A lower bound worked in full for LiNC, (4e, 4o)

The model geometry is linear, with these bond lengths in Å: Li–N 1.75; C–N 1.18. H is the Coulomb Hamiltonian of 4 electrons in the 4 natural orbitals of a ¹A₁ CASSCF/cc-pVTZ solution, with 6 inner orbitals (6 a₁) kept full.

Orbitals (C2v labels; main atomic weights):
1 (b₁), 2 (b₂): π(C–N); N 2p 64%, C 2p 34%
3 (b₁), 4 (b₂): π*(C–N); C 2p 61%, N 2p 35%

With E_pq = Σ_σ a†_pσ a_qσ, and leaving out the constant energy of the nuclei and inner orbitals, H = Σ h_pq E_pq + ½ Σ (pq|rs)(E_pq E_rs − δ_qr E_ps). The integrals below, rounded to whole millihartrees (mEh), define this finite model, whose lower bounds say nothing about the continuum. Those not related to them by permutation symmetry are zero.
h₁₁ = −1880, h₂₂ = −1880, h₃₃ = −1436, h₄₄ = −1436, h₁₃ = 209, h₂₄ = 209
(11|11) = 526, (22|22) = 526, (33|33) = 565, (44|44) = 565, (11|22) = 483, (11|33) = 524, (11|44) = 487, (22|33) = 487, (22|44) = 524, (33|44) = 520
(12|12) = 22, (13|13) = 148, (14|14) = 15, (23|23) = 15, (24|24) = 148, (34|34) = 23
(11|13) = −76, (11|24) = −67, (12|14) = −5, (12|23) = −5, (12|34) = 19, (13|22) = −67, (13|24) = 119, (13|33) = −43, (13|44) = −40, (14|23) = 15, (14|34) = −2, (22|24) = −76, (23|34) = −2, (24|33) = −40, (24|44) = −43

Enclose its lowest singlet energy E by a trial state and a certificate short enough to check.

Energy bounds are rounded outwards (lower ones down, upper ones up), and floors on eigenvalues and the certificate's constant are rounded down. Gaps come from the printed energies.

The determinant Φ with occupations |2200⟩ has E₀ = 2h₁₁ + 2h₂₂ + (11|11) + (22|22) + 4(11|22) − 2(12|12) = −4580. These orthogonal functions have its spin:
E₃₁E₄₂Φ, with squared norm 4 and coupling to Φ 4(13|24) − 2(14|23) = 446
E₃₁²Φ/2, with coupling to Φ (13|13) = 148, lies −2h₁₁ + 2h₃₃ − (11|11) + (33|33) − 4(11|22) + 4(22|33) + 2(12|12) − 2(23|23) = 957 above it
E₄₂²Φ/2, with coupling to Φ (24|24) = 148
E₃₁²E₄₂²Φ/4, with coupling to Φ 0
On Φ and these, H − E₀ has the lower triangle [0; 446, 4926; 148, 438, 957; 148, 438, 0, 957; 0, 446, 148, 148, 2000]. The coefficients 1, −0.07, −0.12, −0.12, 0.03 give E ≤ −4580 − 69.2686/1.0493 ≤ −4646.01. Full CI, which is numerically exact, gives E ≤ −4648.160, so the correlation energy E₀ − E is 68.160 mEh.

On 4 electrons, H is a sum over pairs of K = (h + h′)/3 + v, where h and h′ act on the pair's two electrons and v is their repulsion. A singlet has on average 3 singlet and 3 triplet pairs. Each costs at least K's lowest eigenvalue for its spin (the D condition). The normalized pair 11 has 2×(−1880)/3 + 526 = −727.3, and 12 has (−1880 − 1880)/3 + 483 ± 22. Here are K's blocks, as rounded lower triangles, each with a floor on its eigenvalues that was proved by exact elimination.
Singlet 11, 13, 22, 24, 33, 44: [−727.3; −9.0, −433.3; 22.0, −7.1, −727.3; −7.1, 34.0, −9.0, −433.3; 148.0, 37.7, 15.0, −2.8, −392.3; 15.0, −2.8, 148.0, 37.7, 23.0, −392.3] ≥ −796.6
Singlet 12, 14, 23, 34: [−748.3; −2.3, −603.3; −2.3, 138.0, −603.3; 134.0, 27.7, 27.7, −414.3] ≥ −796.3
Triplet 12, 14, 23, 34: [−792.3; 7.7, −633.3; −7.7, −100.0, −633.3; 104.0, 31.7, −31.7, −460.3] ≥ −822.3
Triplet 13, 24: [−729.3; 4.0, −729.3] ≥ −733.4
So E ≥ −3×796.6 − 3×822.3 = −4856.7, a gap of 306% of the correlation energy.

Holes give the Q condition. The full shell has the Fock elements F₁₁ = −1880 + 526 + 2×483 − 22 + 2×524 − 148 + 2×487 − 15 = 1449, F₂₂ = −1880 + 526 + 2×483 − 22 + 2×487 − 15 + 2×524 − 148 = 1449, F₃₃ = −1436 + 565 + 2×524 − 148 + 2×487 − 15 + 2×520 − 23 = 2005, F₄₄ = −1436 + 565 + 2×487 − 15 + 2×524 − 148 + 2×520 − 23 = 2005, F₁₃ = −117 and F₂₄ = −117, and the energy tr(h + F) = 276. Its 4 holes have −F for h and the same repulsion, and form 3 singlet and 3 triplet pairs.
Singlet 11, 13, 22, 24, 33, 44: [−440.0; −52.3, −479.3; 22.0, −7.1, −440.0; −7.1, 34.0, −52.3, −479.3; 148.0, −5.7, 15.0, −2.8, −771.7; 15.0, −2.8, 148.0, −5.7, 23.0, −771.7] ≥ −841.8
Singlet 12, 14, 23, 34: [−461.0; −33.0, −649.3; −33.0, 138.0, −649.3; 134.0, −3.0, −3.0, −793.7] ≥ −841.4
Triplet 12, 14, 23, 34: [−505.0; −23.0, −679.3; 23.0, −100.0, −679.3; 104.0, 1.0, −1.0, −839.7] ≥ −869.8
Triplet 13, 24: [−775.3; 4.0, −775.3] ≥ −779.4
So E ≥ 276 − 3×841.8 − 3×869.8 = −4858.8, a gap of 309%.

Subtracting squares first does better. Let γ_pq = ⟨E_pq⟩ and Γ_pq,rs = Σ_στ ⟨a†_pσ a†_qτ a_sτ a_rσ⟩ = Γ_qp,sr = Γ_rs,pq in a real state, so that ⟨H⟩ = Σ h_pq γ_pq + ½ Σ (pr|qs) Γ_pq,rs. ‖B‖² is ⟨B†B⟩ summed over any spin components, and P†_pq = a†_p↑a†_q↓ + a†_q↑a†_p↓ (one term if p = q).
s₁ = ‖E₂₄ + 0.48E₁₃ + 0.22E₃₁ + 0.2E₄₂‖² = 0.0484γ₁₁ + 0.04γ₂₂ + 0.2304γ₃₃ + γ₄₄ + 0.2788Γ₁₃,₃₁ + 1.04Γ₂₄,₄₂ + 0.2112Γ₁₁,₃₃ + 0.632Γ₁₂,₃₄ + 1.048Γ₁₄,₃₂ + 0.4Γ₂₂,₄₄
s₂ = ‖E₁₃ + 0.18E₄₄ + 0.15E₃₁ + 0.15E₄₂‖² = 0.0225γ₁₁ + 0.0225γ₂₂ + γ₃₃ + 0.0324γ₄₄ + 0.054γ₂₄ + 1.0225Γ₁₃,₃₁ + 0.0225Γ₂₄,₄₂ + 0.0324Γ₄₄,₄₄ + 0.3Γ₁₁,₃₃ + 0.3Γ₁₂,₃₄ + 0.045Γ₁₄,₃₂ + 0.414Γ₁₄,₃₄ + 0.054Γ₂₄,₄₄
s₃ = ‖P†₁₁ + 0.3P†₂₂ + 0.16P†₃₃ + 0.06P†₄₄‖² = 1.1192 − γ₁₁ − 0.09γ₂₂ − 0.0256γ₃₃ − 0.0036γ₄₄ + 0.5Γ₁₁,₁₁ + 0.045Γ₂₂,₂₂ + 0.0128Γ₃₃,₃₃ + 0.0018Γ₄₄,₄₄ + 0.3Γ₁₁,₂₂ + 0.16Γ₁₁,₃₃ + 0.06Γ₁₁,₄₄ + 0.048Γ₂₂,₃₃ + 0.018Γ₂₂,₄₄ + 0.0096Γ₃₃,₄₄
s₄ = ‖P†₁₄ + 0.95P†₁₂ + 0.17P†₃₄‖² = 3.8628 − 1.9025γ₁₁ − 0.9025γ₂₂ − 0.0289γ₃₃ − 1.0289γ₄₄ − 0.34γ₁₃ − 1.9γ₂₄ + 0.9025Γ₁₂,₁₂ + 0.9025Γ₁₂,₂₁ + Γ₁₄,₁₄ + Γ₁₄,₄₁ + 0.0289Γ₃₄,₃₄ + 0.0289Γ₃₄,₄₃ + 1.9Γ₁₂,₁₄ + 0.323Γ₁₂,₃₄ + 1.9Γ₁₂,₄₁ + 0.323Γ₁₂,₄₃ + 0.34Γ₁₄,₃₄ + 0.34Γ₁₄,₄₃
s₅ = ‖P†₁₂ − 0.97P†₁₄ + 0.09P†₃₄‖² = 3.898 − 1.9409γ₁₁ − γ₂₂ − 0.0081γ₃₃ − 0.949γ₄₄ + 0.1746γ₁₃ + 1.94γ₂₄ + Γ₁₂,₁₂ + Γ₁₂,₂₁ + 0.9409Γ₁₄,₁₄ + 0.9409Γ₁₄,₄₁ + 0.0081Γ₃₄,₃₄ + 0.0081Γ₃₄,₄₃ − 1.94Γ₁₂,₁₄ + 0.18Γ₁₂,₃₄ − 1.94Γ₁₂,₄₁ + 0.18Γ₁₂,₄₃ − 0.1746Γ₁₄,₃₄ − 0.1746Γ₁₄,₄₃
s₆ = ‖P†₂₂ − 0.81P†₂₄ − 0.27P†₁₃‖² = 2.458 − 0.0729γ₁₁ − 1.6561γ₂₂ − 0.0729γ₃₃ − 0.6561γ₄₄ + 1.62γ₂₄ + 0.0729Γ₁₃,₁₃ + 0.0729Γ₁₃,₃₁ + 0.5Γ₂₂,₂₂ + 0.6561Γ₂₄,₂₄ + 0.6561Γ₂₄,₄₂ − 0.54Γ₁₃,₂₂ + 0.4374Γ₁₃,₂₄ + 0.4374Γ₁₃,₄₂ − 1.62Γ₂₂,₂₄
s₇ = ‖P†₂₂ − 0.31P†₁₁ + 0.13P†₄₄ − 0.02P†₃₃‖² = 1.1134 − 0.0961γ₁₁ − γ₂₂ − 0.0004γ₃₃ − 0.0169γ₄₄ + 0.04805Γ₁₁,₁₁ + 0.5Γ₂₂,₂₂ + 0.0002Γ₃₃,₃₃ + 0.00845Γ₄₄,₄₄ − 0.31Γ₁₁,₂₂ + 0.0062Γ₁₁,₃₃ − 0.0403Γ₁₁,₄₄ − 0.02Γ₂₂,₃₃ + 0.13Γ₂₂,₄₄ − 0.0026Γ₃₃,₄₄
s₈ = ‖E₂₃ − 0.66E₄₃ − 0.52E₂₁‖² = 0.2704γ₁₁ + 1.4356γ₃₃ − 1.04γ₁₃ + 0.2704Γ₁₂,₂₁ + Γ₂₃,₃₂ + 0.4356Γ₃₄,₄₃ − 1.04Γ₁₂,₂₃ + 0.6864Γ₁₄,₂₃ − 1.32Γ₂₃,₃₄
s₉ = ‖E₂₃ + 0.93E₂₁ + 0.79E₄₃‖² = 0.8649γ₁₁ + 1.6241γ₃₃ + 1.86γ₁₃ + 0.8649Γ₁₂,₂₁ + Γ₂₃,₃₂ + 0.6241Γ₃₄,₄₃ + 1.86Γ₁₂,₂₃ + 1.4694Γ₁₄,₂₃ + 1.58Γ₂₃,₃₄
s₁₀ = ‖P†₁₃ − 0.82P†₁₁ + 0.49P†₂₄‖² = 3.1526 − 1.6724γ₁₁ − 0.2401γ₂₂ − γ₃₃ − 0.2401γ₄₄ + 1.64γ₁₃ + 0.3362Γ₁₁,₁₁ + Γ₁₃,₁₃ + Γ₁₃,₃₁ + 0.2401Γ₂₄,₂₄ + 0.2401Γ₂₄,₄₂ − 1.64Γ₁₁,₁₃ − 0.8036Γ₁₁,₂₄ + 0.98Γ₁₃,₂₄ + 0.98Γ₁₃,₄₂

In ⟨H⟩ − 250s₁ − 164s₂ − 177s₃ − 28.7s₄ − 32.4s₅ − 18s₆ − 107s₇ − 52s₈ − 21.2s₉ − 12s₁₀, these coefficients change:
constant: −1.1192×177 − 3.8628×28.7 − 3.898×32.4 − 2.458×18 − 1.1134×107 − 3.1526×12 ≥ −636.47
γ₁₁: −1880 − 0.0484×250 − 0.0225×164 + 177 + 1.9025×28.7 + 1.9409×32.4 + 0.0729×18 + 0.0961×107 − 0.2704×52 − 0.8649×21.2 + 1.6724×12 ≈ −1602.04
γ₂₂: −1880 − 0.04×250 − 0.0225×164 + 0.09×177 + 0.9025×28.7 + 32.4 + 1.6561×18 + 107 + 0.2401×12 ≈ −1679.77
γ₃₃: −1436 − 0.2304×250 − 164 + 0.0256×177 + 0.0289×28.7 + 0.0081×32.4 + 0.0729×18 + 0.0004×107 − 1.4356×52 − 1.6241×21.2 + 12 ≈ −1747.7
γ₄₄: −1436 − 250 − 0.0324×164 + 0.0036×177 + 1.0289×28.7 + 0.949×32.4 + 0.6561×18 + 0.0169×107 + 0.2401×12 ≈ −1613.9
γ₁₃: 418 + 0.34×28.7 − 0.1746×32.4 + 1.04×52 − 1.86×21.2 − 1.64×12 ≈ 417.07
γ₂₄: 418 − 0.054×164 + 1.9×28.7 − 1.94×32.4 − 1.62×18 ≈ 371.66
Γ₁₁,₁₁: 263 − 0.5×177 − 0.04805×107 − 0.3362×12 ≈ 165.32
Γ₁₂,₁₂: 483 − 0.9025×28.7 − 32.4 ≈ 424.7
Γ₁₂,₂₁: 22 − 0.9025×28.7 − 32.4 − 0.2704×52 − 0.8649×21.2 ≈ −68.7
Γ₁₃,₁₃: 524 − 0.0729×18 − 12 ≈ 510.69
Γ₁₃,₃₁: 148 − 0.2788×250 − 1.0225×164 − 0.0729×18 − 12 ≈ −102.7
Γ₁₄,₁₄: 487 − 28.7 − 0.9409×32.4 ≈ 427.81
Γ₁₄,₄₁: 15 − 28.7 − 0.9409×32.4 ≈ −44.19
Γ₂₂,₂₂: 263 − 0.045×177 − 0.5×18 − 0.5×107 ≈ 192.54
Γ₂₃,₃₂: 15 − 52 − 21.2 = −58.2
Γ₂₄,₂₄: 524 − 0.6561×18 − 0.2401×12 ≈ 509.31
Γ₂₄,₄₂: 148 − 1.04×250 − 0.0225×164 − 0.6561×18 − 0.2401×12 ≈ −130.38
Γ₃₃,₃₃: 282.5 − 0.0128×177 − 0.0002×107 ≈ 280.21
Γ₃₄,₃₄: 520 − 0.0289×28.7 − 0.0081×32.4 ≈ 518.91
Γ₃₄,₄₃: 23 − 0.0289×28.7 − 0.0081×32.4 − 0.4356×52 − 0.6241×21.2 ≈ −13.97
Γ₄₄,₄₄: 282.5 − 0.0324×164 − 0.0018×177 − 0.00845×107 ≈ 275.96
Γ₁₁,₁₃: −152 + 1.64×12 = −132.32
Γ₁₁,₂₂: 22 − 0.3×177 + 0.31×107 = 2.07
Γ₁₁,₂₄: −10 + 0.8036×12 ≈ −0.36
Γ₁₁,₃₃: 148 − 0.2112×250 − 0.3×164 − 0.16×177 − 0.0062×107 ≈ 17.02
Γ₁₁,₄₄: 15 − 0.06×177 + 0.0403×107 ≈ 8.69
Γ₁₂,₁₄: −134 − 1.9×28.7 + 1.94×32.4 ≈ −125.67
Γ₁₂,₂₃: −10 + 1.04×52 − 1.86×21.2 ≈ 4.65
Γ₁₂,₃₄: 238 − 0.632×250 − 0.3×164 − 0.323×28.7 − 0.18×32.4 ≈ 15.7
Γ₁₂,₄₁: −10 − 1.9×28.7 + 1.94×32.4 ≈ −1.67
Γ₁₂,₄₃: 30 − 0.323×28.7 − 0.18×32.4 ≈ 14.9
Γ₁₃,₂₂: −10 + 0.54×18 = −0.28
Γ₁₃,₂₄: 38 − 0.4374×18 − 0.98×12 ≈ 18.37
Γ₁₃,₄₂: 30 − 0.4374×18 − 0.98×12 ≈ 10.37
Γ₁₄,₂₃: 38 − 0.6864×52 − 1.4694×21.2 ≈ −28.84
Γ₁₄,₃₂: 238 − 1.048×250 − 0.045×164 = −31.38
Γ₁₄,₃₄: −80 − 0.414×164 − 0.34×28.7 + 0.1746×32.4 ≈ −152
Γ₁₄,₄₃: −4 − 0.34×28.7 + 0.1746×32.4 ≈ −8.1
Γ₂₂,₂₄: −152 + 1.62×18 = −122.84
Γ₂₂,₃₃: 15 − 0.048×177 + 0.02×107 ≈ 8.64
Γ₂₂,₄₄: 148 − 0.4×250 − 0.018×177 − 0.13×107 ≈ 30.9
Γ₂₃,₃₄: −4 + 1.32×52 − 1.58×21.2 ≈ 31.14
Γ₂₄,₄₄: −86 − 0.054×164 ≈ −94.86
Γ₃₃,₄₄: 23 − 0.0096×177 + 0.0026×107 ≈ 21.58
Sharing each, unrounded, among its equal moments gives new integrals, and a new K.
Singlet 11, 13, 22, 24, 33, 44: [−737.38; 4.74, −708.59; 2.07, −0.20, −734.77; −0.25, 14.37, 0.74, −718.96; 17.02, 37.49, 8.64, −2.83, −604.71; 8.69, −2.83, 30.90, 20.53, 21.58, −524.01] ≥ −739.81
Singlet 12, 14, 23, 34: [−737.93; −1.73, −688.35; 4.84, −30.11, −713.69; 15.30, −10.54, 37.52, −615.60] ≥ −739.83
Triplet 12, 14, 23, 34: [−600.54; −0.06, −599.98; −0.19, 1.27, −597.29; 0.40, −2.44, −6.37, −587.65] ≥ −600.56
Triplet 13, 24: [−503.19; 4.00, −458.20] ≥ −503.55
So E ≥ −636.47 − 3×739.83 − 3×600.56 = −4657.64, a gap of 14%, and with the short trial state −4657.64 ≤ E ≤ −4646.01.

What each square buys, with the weights optimized afresh each time:
square | E ≥ with those up to it | E ≥ with all but it
s₁ | −4738.0 | −4795.1
s₂ | −4729.3 | −4683.6
s₃ | −4716.0 | −4710.6
s₄ | −4697.0 | −4684.9
s₅ | −4696.2 | −4685.9
s₆ | −4687.2 | −4672.1
s₇ | −4675.5 | −4678.8
s₈ | −4670.1 | −4674.7
s₉ | −4662.0 | −4670.1
s₁₀ | −4657.4 | −4662.0

A semidefinite program over all squares of aa, a†a† and a†a (DQG) certifies −4650.061 (a gap of 2.8%, in 0.02 s). Adding T1 and T2′, the sums of two squares of cubic operators whose three-electron terms cancel, gives −4648.706 (a gap of 0.80%, in 0.06 s).